Rydberg blockade on a 7-site patch of the kagome lattice, at detuning Δ = 0

7 atoms sit on a triangular grid of spacing 1 (dots are empty):
 1   2   .
   3   .
 .   4   .
   .   5
 .   6   7
A radius of 1.3 blockades 8 pairs: 1–2, 1–3, 2–3, 3–4, 4–5, 5–6, 5–7, 6–7. No such pair may be doubly excited. In units of half the Rabi frequency, H = −Σ σˣᵢ − Δk on the allowed configurations, where k counts excited atoms and Δ = 0. Bound the lowest energy E₀.

Bounds, including those on Hψ/ψ, ⟨k⟩ and the cliques' levels, are rounded outwards (lower ones down, upper ones up). Widths come from the printed bounds.

Keeping the blockade only inside the cliques {1,2,3}, {4}, {5,6,7} enlarges the space, which can only lower the energy. Each clique is then a superatom whose drive grows as √size, with lowest level −√3 > −1.733 and −√1 = −1, so E₀ ≥ −2×1.733 − 1 = −4.466.

Off-diagonal elements are ≤ 0, so E₀ ≥ min Hψ/ψ for any ψ > 0 (Barta). The N(k) configurations with k excitations leave at most F(k) atoms free to be excited. Take ψ = 0.65ᵏ. Then Hψ/ψ (last column) is lowest for an excited set that leaves the most free:
k | N | such a set | its free atoms | F | −k/0.65 − 0.65F ≥
0 | 1 | {} | {1…7} | 7 | −4.55
1 | 7 | {1} | {4,5,6,7} | 4 | −4.14
2 | 13 | {1,4} | {6,7} | 2 | −4.38
3 | 4 | {1,4,6} | {} | 0 | −4.62
So this ψ gives E₀ ≥ −4.62. From above, ψ = 0.6ᵏ weights the rows by N×0.36ᵏ ≈ 1, 2.52, 1.68, 0.187. The unrounded weights give ⟨k⟩ ≥ 1.196, so E₀ ≤ −(2/0.6)⟨k⟩ ≤ −3.98.

Now let ψ be any function of k. Barta gives E₀ ≥ −4.34 if every ratio r(k) = ψ(k+1)/ψ(k) has F(k)r(k) ≤ 4.34 − k/r(k−1). Rounding each down:
  r(0) = 4.34/7 → 0.62
  r(1) = (4.34 − 1/0.62)/4 → 0.681
  r(2) = (4.34 − 2/0.681)/2 → 0.701
and finally 4.34 − 3/0.701 ≈ 0.060 ≥ 0. This is a tridiagonal eigenproblem with squared off-diagonals (k+1)F(k) = 7, 8, 6. Rayleigh's upper bound replaces F(k) by its mean (k+1)N(k+1)/N(k), giving 7, 2²×13/7 ≈ 7.43, 3²×4/13 ≈ 2.77.

Or each excited atom brings its own factor:
atoms | neighbours | factor | true occupation ≈
1, 2, 6, 7 | 1: {2,3} | 0.63 | 0.21
4 | 4: {3,5} | 0.89 | 0.35
3, 5 | 3: {1,2,4} | 0.46 | 0.06
Of the 25 configurations, none is worse than the first of these three:
  {3,5} excited, none free: −2/0.46 ≥ −4.348
  none excited, all free: −4×0.63 − 2×0.46 − 0.89 ≥ −4.330
  {1,4,6} excited, none free: −2/0.63 − 1/0.89 ≥ −4.299
So E₀ ≥ −4.348, against −4.62 with one factor.

Barta's and Rayleigh's bounds, each optimized separately, with parameters counted after symmetry and widths relative to the 4.0743 that driving provably gains:
  ψ(k), from the two tridiagonal eigenvalues (3 parameters): [−4.3315, −3.9981], 8.2%
  a factor per excited atom (3 parameters): [−4.3194, −4.0696], 6.1%
  × a function of k (5 parameters): [−4.1684, −4.0720], 2.4%
  × a factor per free atom (7 parameters): [−4.0808, −4.0742], 0.16%
  eigenvector (all 25 configurations): [−4.0744, −4.0743]

Elsewhere ψ(k) gives [−1.52, −1.49] at Δ = −4, [−8.21, −7.48] at Δ = 2 and [−60.30, −60.13] at Δ = 20. For large Δ the ends approach −3Δ − 6/Δ and −3Δ − 2.77/Δ.